Quantum free energy of a double well with a promoting mode at T = 1

With ħ and Boltzmann's constant 1, H = (p_x² + p_y²)/2 + V on the whole plane, and V = −2x² + 2y² + (1/2)(x² − (1/2)y)² + (1/2)x⁴. Bound F = −T ln Z, where Z = tr e^(−H/T).

Bounds are rounded outwards (lower ones down, upper ones up), and the gaps between them come from the printed numbers, unless stated otherwise.

Expanded, V = x⁴ − (1/2)x²y − 2x² + (17/8)y².

Take a Gaussian state centred at (0, 1/12) with covariances [1/2, 0; 0, 1/3] in position and [6/5, 0; 0, 13/10] in momentum. By Wick, ⟨x⁴⟩ = 3/4, ⟨x²y⟩ = 1/24, ⟨x²⟩ = 1/2 and ⟨y²⟩ = 49/144, so ⟨H⟩ = 5/4 + 3/4 − 1/48 − 1 + 833/1152 = 1961/1152. The covariances' product has eigenvalues (n + ½)² = 13/30, 3/5, and those Bose occupations give the entropy S = Σ[(n + 1)ln(n + 1) − n ln n] ≈ 1.1261. Any state has ⟨H⟩ − TS ≥ F (Gibbs–Bogoliubov), so F ≤ 0.5762.

Oscillator states |n,m⟩ of frequencies 3/2 and 2 about (0, 1/8) have ⟨H⟩ = (2/3)n² + (1/24)n + (33/16)m + 1667/1536, whose lowest values are 1.085, 1.794, 3.148, 3.835, 3.856, 5.210. By Peierls's inequality their Boltzmann factors sum to at most Z, so all those with n, m ≤ 17 together give F ≤ 0.5056.

From below, V = (1/2)x² + 2y² − (5/8)y − 25/16 + P with P = (1/2)(x² − (1/2)y − 5/4)² + (1/2)(x² − 5/4)² ≥ 0. Dropping P lowers every level, and leaves a harmonic well with floor −825/512 at (0, 5/32) and ω² = 1, 4. The floor plus Σ T ln(2 sinh(ω/2T)), about −1.61133 + 0.04132 + 0.85459, gives F ≥ −0.7155.

Golden–Thompson, tr e^(A+B) ≤ tr e^A e^B, puts F above its classical value: Z ≤ (T/2π) ∫e^(−V/T). The first factor is 0.159155, and interval arithmetic puts the integral at most 6.7411, so F ≥ −0.0704.

Jensen's inequality for paths about their centroid (Feynman–Hibbs) smears V with variance 1/(12T) = 1/12 into x⁴ − (1/2)x²y − (3/2)x² + (17/8)y² − (1/24)y + 1/32. The same formula then bounds Z from below, with an integral of at least 4.47718, so F ≤ 0.3389.

Another split, picked for its gap in a larger basis, is V = 4x² + 2y² − (3/2)y − 9 + P with P = (1/2)(x² − (1/2)y − 3)² + (1/2)(x² − 3)². Now keep P, and let Π project on the harmonic well's states of few quanta. The levels of ΠHΠ bound F from above. Replacing P by the smaller PΠ(ΠPΠ)⁻¹ΠP (Bazley–Fox) bounds it from below, and changes only finitely many harmonic levels, so the rest sum exactly. Gaps are relative to the estimated mean energy above V's minimum, Δ ≈ 2.60.
quanta | states | F ≥ | F ≤ | gap/Δ | time
1 | 3 | −3.591 | 1.191 | 184% | <0.01 s
2 | 6 | −1.813 | 0.719 | 97% | <0.01 s
4 | 15 | 0.162 | 0.356 | 7.5% | <0.01 s
6 | 28 | 0.3073 | 0.3158 | 0.33% | <0.01 s
8 | 45 | 0.3111 | 0.3122 | 0.042% | <0.01 s
12 | 91 | 0.311328 | 0.311346 | 0.00069% | 0.02 s
16 | 153 | 0.3113309 | 0.3113314 | 1.9×10⁻⁵% | 0.06 s
With 28 states the first levels lie in [0.884, 0.887], [1.651, 1.660], [2.903, 2.907], [3.56, 3.59], [3.692, 3.701], [4.92, 4.94]. With the first split, 45 states would leave an unrounded gap of 1.9% of Δ. That split's harmonic bound beats the first row's lower bound.

These are the bounds on F over a range of temperatures, with each simple method's parameters chosen anew.
T | harmonic: F ≥ | classical: F ≥ | 153 states | Gaussian: F ≤ | Peierls: F ≤ | Hibbs: F ≤
2 | −2.822 | −1.691 | [−1.469, −1.468] | −1.084 | −1.226 | −1.462
1 | −0.716 | −0.071 | [0.311, 0.312] | 0.577 | 0.506 | 0.339
1/2 | −0.103 | 0.139 | [0.777, 0.778] | 0.957 | 0.940 | 0.890
1/4 | 0.051 | −0.086 | [0.873, 0.874] | 1.009 | 1.008 | 1.235